Free energy of a spin-1 Heisenberg cluster on an open chain of 6

Quantum spins a, b, c, d, e, f of size 1 have H = ΣJ S·S′ = a·b + b·c + c·d + d·e + e·f. With ħ and Boltzmann's constant 1, bound F = −T ln Z at T = 1.

Bounds are rounded outwards (lower ones down, upper ones up), and the gaps between them come from the printed numbers.

There are 3⁶ = 729 states. With X = S(S + 1) = 2, the means mₙ of Hⁿ over them are m₁ = 0, m₂ = ΣJ²XX′/3 = (5×2²)/3 = 20/3 and, with no triangles, m₃ = −ΣJ³XX′/6 = −(5×2²)/6 = −10/3. Exact integer traces give the next ones as 1016/9, −530/3, 25192/9, −24850/3.

Adding angular momenta, b·(a + c) ≥ −3, d·(c + e) ≥ −3 and e·f ≥ −2, so H ≥ −8. Parallel spins give the ceiling 5.

Z/729 is the mean over the spectrum of φ(x) = exp(−x), whose derivatives alternate in sign. A Gauss, Radau or Lobatto rule replaces the spectrum by a few weighted nodes with the same first K moments. It fixes none, one or both of those two ends as nodes, and the others are the roots of an orthogonal polynomial. By Hermite's remainder it overestimates Z if it has a node at −8, and otherwise underestimates it.
K = 2: Radau gives (5/53) φ(−8) + (48/53) φ(5/6) ≈ 281.2 + 0.4, so F ≥ −12.233.
   Radau gives (15/19) φ(−4/3) + (4/19) φ(5) ≈ 2.9950 + 0.0014, so F ≤ −7.689.
K = 3: Lobatto gives (5/117) φ(−8) + (80/99) φ(−1/2) + (64/429) φ(5) ≈ 127.4 + 1.3 + 0.001, so F ≥ −11.450.
   Gauss, from the roots of 6x² + 3x − 40, gives 0.451813 φ((−3 − √969)/12) + 0.548187 φ((−3 + √969)/12) ≈ 7.765 + 0.053, so F ≤ −8.648.
K = 4: Radau, from the roots of 2400x² − 2406x − 12995, gives 0.01880 φ(−8) + 0.5623 φ(−1.879) + 0.4189 φ(2.882) ≈ 56.04 + 3.68 + 0.02, so F ≥ −10.682.
   Radau, from the roots of 375x² + 1089x − 1298, gives 0.2694 φ(−3.812) + 0.6417 φ(0.9080) + (601/6761) φ(5) ≈ 12.19 + 0.26 + 0.0006, so F ≤ −9.113.
K = 5: Lobatto, from the roots of 104925x² + 144075x − 443494, gives 0.010057 φ(−8) + 0.3769 φ(−2.854) + 0.5425 φ(1.481) + 0.07052 φ(5) ≈ 29.98 + 6.54 + 0.12 + 0.0005, so F ≥ −10.193.
   Gauss, from the roots of x³ + 1.468x² − 16.20x − 6.450, gives 0.1506 φ(−4.652) + 0.5893 φ(−0.3881) + 0.2601 φ(3.572) ≈ 15.78 + 0.87 + 0.01, so F ≤ −9.404.
K = 6: Radau, from the roots of x³ − 0.5163x² − 14.21x + 4.291, gives 0.005816 φ(−8) + 0.2418 φ(−3.672) + 0.5550 φ(0.3006) + 0.1974 φ(3.888) ≈ 17.34 + 9.51 + 0.41 + 0.004, so F ≥ −9.898.
   Radau, from the roots of x³ + 4.5461x² − 7.2594x − 17.106, gives 0.085794 φ(−5.3066) + 0.46819 φ(−1.455) + 0.39275 φ(2.216) + 0.053268 φ(5) ≈ 17.30 + 2.01 + 0.04 + 0.0004, so F ≤ −9.554.

Twenty traces took 0.2 s. Gaps are relative to −T ln 729 − F, which is 3.08 at the last row's midpoint, and some odd K are skipped.
K | F ≥ | F ≤ | gap
6 | −9.898 | −9.554 | 11%
7 | −9.756 | −9.625 | 4.3%
8 | −9.701 | −9.655 | 1.5%
9 | −9.681 | −9.666 | 0.49%
10 | −9.6746 | −9.6706 | 0.13%
12 | −9.67210 | −9.67185 | 0.0081%
14 | −9.6719400 | −9.6719300 | 0.00032%
15 | −9.6719342 | −9.6719324 | 5.8×10⁻⁵%
For the lower bound at K = 6, the bond-by-bond floor −10 gives −10.280, and the floor −7.38 from a certified diagonalization gives −9.813.

Lieb's coherent-state bounds put Z/729 between those of classical spins of lengths S and S + 1. On this tree they are products of sinh(u)/u over bonds, where u is |J|/T times the two lengths. The shorter spins have u = 1 (×5) and the longer ones 4 (×5), so −16.20 ≤ F ≤ −7.39.

The susceptibility has χT = tr M²e^(−H/T)/Z, with M = ΣSᶻ. The same rules bound that trace, on the spectrum weighted by M², and it is divided by the opposite bound on Z. The mean of M² over all states is ΣX/3 = 4, that of M²H is (2/9)ΣJXX′ = 40/9, and higher powers of H give 788/27, 200/3, 38620/81, 301240/243. With K = 12:
T | F ≥ | F ≤ | χT ≥ | χT ≤
4 | −27.221 | −27.220 | 2.987 | 2.988
2 | −14.874 | −14.873 | 2.215 | 2.216
1 | −9.673 | −9.671 | 1.308 | 1.310
1/2 | −8.01 | −7.97 | 0.60 | 0.72
1/4 | −7.79 | −7.46 | 0.06 | 2.30